Sturmian bounds for HeH₄⁵⁺ as a centred square

Nucleus 1 (charge 2) is at (0,0,0); nuclei 2–5 (charge 1) are at height z = 0, 2.5 from the z axis, at azimuths 0°, 90°, 180° and 270°. They are held fixed. An electron in ℝ³, at distances r₁, …, r₅ from them, has H = −½Δ − 2/r₁ − 1/r₂ − 1/r₃ − 1/r₄ − 1/r₅ in atomic units. We enclose its ground energy E.

Bounds are rounded outwards (lower ones down, upper ones up), and the ratios Mv/v up for E's lower bound and down for its upper one. Gaps and percentages of −E come from the printed bounds.

The point group D₄h makes the sites within {2–5} equivalent. The table gives the distances Rᵢⱼ, the potential of the other charges Zⱼ, and ⟨H⟩ (rounded up) in each nucleus's own 1s orbital. Distances, overlaps and matrices are shown rounded, but used unrounded.
site | to 1 | to 2 | to 3 | to 4 | to 5 | Σ Zⱼ/Rᵢⱼ | 1s energy
1 | 0 | 2.5 | 2.5 | 2.5 | 2.5 | 1.60 | −3.59
2 | 2.5 | 0 | 3.54 | 5 | 3.54 | 1.57 | −2.04
Site 1 gives E ≤ −3.59, and merging all 6 units of charge gives E ≥ −18.

In the inner product of −½Δ + k²/2, k/rᵢ = Σₙ Pᵢₙ/n, where Pᵢₙ projects on the n² Sturmians of shell n about site i (hydrogen orbitals, all with exponent k). So H ≥ −k²/2 exactly when K = Σ ZᵢPᵢₙ/n is at most k (Birman–Schwinger). Past shell N, replacing 1/n by 1/(N+1) raises K and gives a lower bound on E, while replacing it by 0 gives an upper bound. As Σₙ Pᵢₙ = 1, either leaves a finite matrix.

For N = 1, K ≤ 3 + ½Σ ZᵢPᵢ₁, and that sum's nonzero eigenvalues are those of Mᵢⱼ = S(Rᵢⱼ)Zⱼ, with the overlap S(R) = (1+kR)e^(−kR). For a positive v, the top one lies between the least and greatest (Mv)ᵢ/vᵢ (Collatz–Wielandt). At k = 4.1, S(2.5) = 0.00040 and the rest are under 0.0005. With v = 1 the greatest ratio is 2.002. So K ≤ 3 + 2.002/2 ≤ 4.1, and E ≥ −8.405.
For the upper bound, K ≥ Σ ZᵢPᵢ₁. At k = 2, S(2.5) = 0.040, S(3.54) = 0.0069 and the rest are under 0.0005. Here are M, with its columns summed over equivalent sites, and a v:
M | 1 | 2–5 | v | Mv/v
1 | 2 | 0.162 | 13 | 2.012
2 | 0.081 | 1.014 | 1 | 2.065
So K reaches 2.012 ≥ 2, and E ≤ −2.

For N = 2, K ≤ 2 + Σ Zᵢ(2Pᵢ₁/3 + Pᵢ₂/6). The ground state is positive, hence symmetric, which leaves 5 functions: the 1s, the 2s and the 2p that points away from the centroid, each summed over equivalent sites and divided by the root of their number. With w = kR, overlaps along a bond are e^(−w) times −2w²/3 (1s, 2s), 1+w−2w²/3+w³/3 (2s, 2s), 2w(1+w)/3 (1s, facing 2p), w(1+w−w²)/3 (2s, facing 2p), 1+w−w³/3 (parallel 2pσ) and 1+w+w²/3 (2pπ). At k = 3.4, let G be the Gram matrix, and d be 3.4 − 2 divided by 2Zᵢ/3 or Zᵢ/6. Then G ≤ diag(d) proves K ≤ k.
G | 1s on 1 | 2s on 1 | 1s on 2–5 | 2s on 2–5 | 2p on 2–5 | d
1s on 1 | 1.000 | 0.000 | 0.004 | −0.020 | −0.022 | 1.05
2s on 1 | 0.000 | 1.000 | −0.020 | 0.068 | 0.072 | 4.2
1s on 2–5 | 0.004 | −0.020 | 1.000 | −0.001 | −0.001 | 2.1
2s on 2–5 | −0.020 | 0.068 | −0.001 | 1.006 | 0.005 | 8.4
2p on 2–5 | −0.022 | 0.072 | −0.001 | 0.005 | 1.004 | 8.4
diag(d) − G has the positive pivots 0.0500, 3.20, 1.10, 7.38 and 7.38, so E ≥ −5.78.

More shells, with k tuned, give these bounds in interval arithmetic. Only functions invariant under D₄h are needed, as the ground state is positive.
N | functions | tail 6/(N+1) | lower | upper | gap/(−E) | time
1 | 2 | 3 | −8.01 | −2.02 | 167% | 10 ms
2 | 5 | 2 | −5.56 | −2.17 | 94% | 9 ms
3 | 11 | 3/2 | −4.52 | −2.55 | 55% | 10 ms
4 | 19 | 6/5 | −4.04 | −2.97 | 30% | 20 ms
6 | 48 | 6/7 | −3.75 | −3.41 | 9.5% | 10 ms
8 | 96 | 2/3 | −3.67 | −3.51 | 4.5% | 20 ms
12 | 271 | 6/13 | −3.624 | −3.570 | 1.5% | 70 ms
16 | 584 | 6/17 | −3.613 | −3.586 | 0.75% | 0.4 s
20 | 1075 | 2/7 | −3.608 | −3.593 | 0.42% | 1.4 s
From N = 12 to 20 the gap falls like N^−2.5. The upper bound passes site 1's −3.59 by N = 20. An uncertified Ritz calculation in 224 Gaussians gives −3.602.

A cut only misprices the weight beyond it. Here, uncertified, are the N = 20 trial state's weights ⟨Pᵢₙ⟩ in percent, the Gaussians' ⟨1/rᵢ⟩ = −∂E/∂Zᵢ, and the same derivative of the N = 2 lower bound.
site | n=1 | 2 | 3 | 4 | 5 | 6 | 7 | n>7 | ⟨1/rᵢ⟩ | at N=2
1 | 91.1 | 8.4 | 0.4 | 0.1 | <0.1 | <0.1 | <0.1 | <0.1 | 1.99 | 3.33
2 | 0.1 | 1.3 | 7.8 | 22.3 | 26.8 | 13.3 | 7.2 | 21.2 | 0.401 | 1.11
So ⟨−½Δ⟩ ≈ −3.602 + 2×1.99 + 4×0.401 ≈ 2.0. Cutting only some sites from 16 shells to 2 drops the lower bound from −3.613 to −5.557 for {2–5} (54% of −E) and −3.613 for {1} (the same to these digits).

Changing the charge of {2–5}, at N = 16:
charge | E
0.25 | [−2.4038, −2.3942]
0.5 | [−2.807, −2.790]
0.75 | [−3.210, −3.187]
1 | [−3.613, −3.586]
1.25 | [−4.016, −3.986]
1.5 | [−4.420, −4.386]
E is concave in it, with slope −4⟨1/r₂⟩. So the chords from 1 to 0.25 and 1.5 prove 0.39 ≤ ⟨1/r₂⟩ ≤ 0.417.